A local average in the Ising ferromagnet in a field on the square-kagome lattice

The infinite square-kagome lattice has sites A to F in each cell (x,y). The bonds are A–B, A–C, A–D, A–F(0,−1), B–C(1,0), B–E, B–F(0,−1), C–D, C–E(−1,0), D–E, D–F, E–F and their translates, where a bare letter means cell 0. Each site has a spin + or −, and δᵢⱼ is 1 for equal spins and 0 otherwise, while uᵢ is 1 for + and 0 for −. The Boltzmann weight has a factor (3/2)^δᵢⱼ for each bond and 2^uᵢ for each site. Up to a shift of the energy's zero, that is H = −ΣJσᵢσⱼ − hΣσᵢ with βJ = 0.203 and βh = 0.347. Bound ⟨uᵢ⟩ on site E, averaged over the lattice's symmetries, in any periodic Gibbs state.

Bounds are rounded outwards (lower ones down, upper ones up), and the gaps between them come from the printed numbers.

Averaging over lattice symmetries keeps a state Gibbs. In a Gibbs state any finite set of free sites has Boltzmann probabilities given its boundary (the Dobrushin–Lanford–Ruelle equations), but the boundary's distribution is unknown. So any quantity's average lies between its least and greatest conditional mean, and terms that average to zero by symmetry may be added to it first. The tables give these conditional means, with one boundary state for each distinct row of means, and in each ⟨X⟩ is the wanted average.

Let site 0 = A be free, with the boundary 1 = B, 2 = C, 3 = D, 4 = F(0,−1). Take X = u₀ and Y = (u₁ + u₃)/2. By symmetry ⟨X⟩ = ⟨Y⟩.
boundary | odds +:− | X | Y | X + (3/5)(X − Y) | X + (2/9)(X − Y)
++++ | 81:8 | 81/89 | 1 | 0.856 | 713/801
+++− | 9:2 | 9/11 | 1 | 0.709 | 0.778
++−+ | 9:2 | 9/11 | 1/2 | 1.009 | 0.889
++−− | 2:1 | 2/3 | 1/2 | 0.767 | 0.704
+−+− | 2:1 | 2/3 | 1 | 0.467 | 0.593
+−−− | 8:9 | 8/17 | 1/2 | 77/170 | 0.464
−+−+ | 2:1 | 2/3 | 0 | 1.067 | 0.815
−+−− | 8:9 | 8/17 | 0 | 0.753 | 0.575
−−−− | 32:81 | 32/113 | 0 | 0.453 | 0.346
X + (3/5)(X − Y) is least at +−−−, so ⟨X⟩ ≥ 77/170. X + (2/9)(X − Y) is greatest at ++++, so ⟨X⟩ ≤ 713/801.

Let sites 0 = A and 1 = C be free, with the boundary 2 = B, 3 = D, 4 = F(0,−1), 5 = B(−1,0), 6 = E(−1,0). Take X = u₀, Y = u₃, V = u₂ and W = (u₂ + u₃ + u₅ + u₆)/4. By symmetry ⟨X⟩ = ⟨Y⟩, ⟨X⟩ = ⟨V⟩ and ⟨X⟩ = ⟨W⟩.
boundary | odds ++:+−:−+:−− | X | Y | V | W | X + (5/14)(X − Y) + (7/22)(X − V) + (2/13)(X − W) | X + (3/22)(X − Y) + (2/17)(X − V) + (1/20)(X − W)
+++++ | 729:72:72:16 | 801/889 | 1 | 1 | 1 | 0.819 | 0.871
++++− | 81:18:8:4 | 33/37 | 1 | 1 | 3/4 | 0.841 | 0.8715
+++−− | 162:81:16:18 | 243/277 | 1 | 1 | 1/2 | 0.852 | 0.865
++−++ | 81:8:18:4 | 89/111 | 1 | 1 | 1 | 0.6375 | 0.742
++−+− | 9:2:2:1 | 11/14 | 1 | 1 | 3/4 | 0.646 | 0.733
++−−− | 36:18:8:9 | 54/71 | 1 | 1 | 1/2 | 0.639 | 0.713
+−+++ | 9:2:2:1 | 11/14 | 0 | 1 | 3/4 | 1.004 | 0.869
+−++− | 36:18:8:9 | 54/71 | 0 | 1 | 1/2 | 0.996 | 0.849
+−+−− | 144:162:32:81 | 306/419 | 0 | 1 | 1/4 | 0.979 | 0.822
+−−++ | 36:8:18:9 | 44/71 | 0 | 1 | 3/4 | 0.700 | 0.653
+−−+− | 16:8:8:9 | 24/41 | 0 | 1 | 1/2 | 0.676 | 0.621
+−−−− | 64:72:32:81 | 136/249 | 0 | 1 | 1/4 | 0.642 | 0.582
−++++ | 81:8:18:4 | 89/111 | 1 | 0 | 3/4 | 0.994 | 0.8717
−+++− | 9:2:2:1 | 11/14 | 1 | 0 | 1/2 | 1.003 | 0.863
−++−− | 36:18:8:9 | 54/71 | 1 | 0 | 1/4 | 0.996 | 0.843
−+−++ | 162:16:81:18 | 178/277 | 1 | 0 | 3/4 | 0.703 | 0.664
−+−+− | 36:8:18:9 | 44/71 | 1 | 0 | 1/2 | 0.700 | 0.647
−+−−− | 16:8:8:9 | 24/41 | 1 | 0 | 1/4 | 0.675 | 0.614
−−+++ | 36:8:18:9 | 44/71 | 0 | 0 | 1/2 | 1.057 | 0.783
−−++− | 16:8:8:9 | 24/41 | 0 | 0 | 1/4 | 1.032 | 0.751
−−+−− | 64:72:32:81 | 136/249 | 0 | 0 | 0 | 0.999 | 0.712
−−−++ | 144:32:162:81 | 176/419 | 0 | 0 | 1/2 | 0.691 | 0.523
−−−+− | 64:32:72:81 | 32/83 | 0 | 0 | 1/4 | 0.667 | 0.490
−−−−− | 256:288:288:729 | 0.348495 | 0 | 0 | 0 | 0.63746 | 0.454
X + (5/14)(X − Y) + (7/22)(X − V) + (2/13)(X − W) is least at −−−−−, so ⟨X⟩ ≥ 0.6374. X + (3/22)(X − Y) + (2/17)(X − V) + (1/20)(X − W) is greatest at −++++, so ⟨X⟩ ≤ 0.8717.

Using every such identity gives a linear program for the boundary states' probabilities. Each row below adds one set of free sites, which replaces any that it contains. Gaps are relative to |⟨uᵢ⟩ − 1/2|, the distance from random states, which is 0.339 at the last row's midpoint.
region added | unknowns | ⟨uᵢ⟩ ≥ | ⟨uᵢ⟩ ≤ | gap | time
each single site | 17 | 0.794 | 0.852 | 17% | 0.01 s
A, B | 27 | 0.810 | 0.845 | 10% | 0.02 s
A, C | 52 | 0.828 | 0.842 | 4.1% | 0.03 s
A, B, D | 52 | 0.828 | 0.842 | 4.1% | 0.03 s
B(−1,0), A, C | 56 | 0.8309 | 0.8407 | 2.9% | 0.02 s
A, B, D, E | 42 | 0.8309 | 0.8407 | 2.9% | 0.02 s
A, B, C, D, E | 56 | 0.8343 | 0.8400 | 1.7% | 0.03 s
A, B, D, E, A(1,0), C(1,0) | 64 | 0.8380 | 0.8394 | 0.41% | 0.05 s
A, B, D, E, A(1,0), C(1,0), D(1,0) | 72 | 0.8381 | 0.8394 | 0.38% | 0.07 s
A, B, D, E, A(1,0), B(1,0), C(1,0), D(1,0) | 128 | 0.8382 | 0.8394 | 0.35% | 0.3 s

In row 9, the range is [0.6152, 0.8708] from one region and its own symmetries alone, [0.8341, 0.8401] with identities between single sites and [0.8381, 0.8394] with those between pairs. With the weight (3/2)^(δᵢⱼ) changed to w^(δᵢⱼ), row 9 gives [0.7124, 0.7125] at w = 8/7, [0.7502, 0.7504] at w = 5/4, [0.9461, 0.9480] at w = 2 and [0.9913, 0.9920] at w = 3.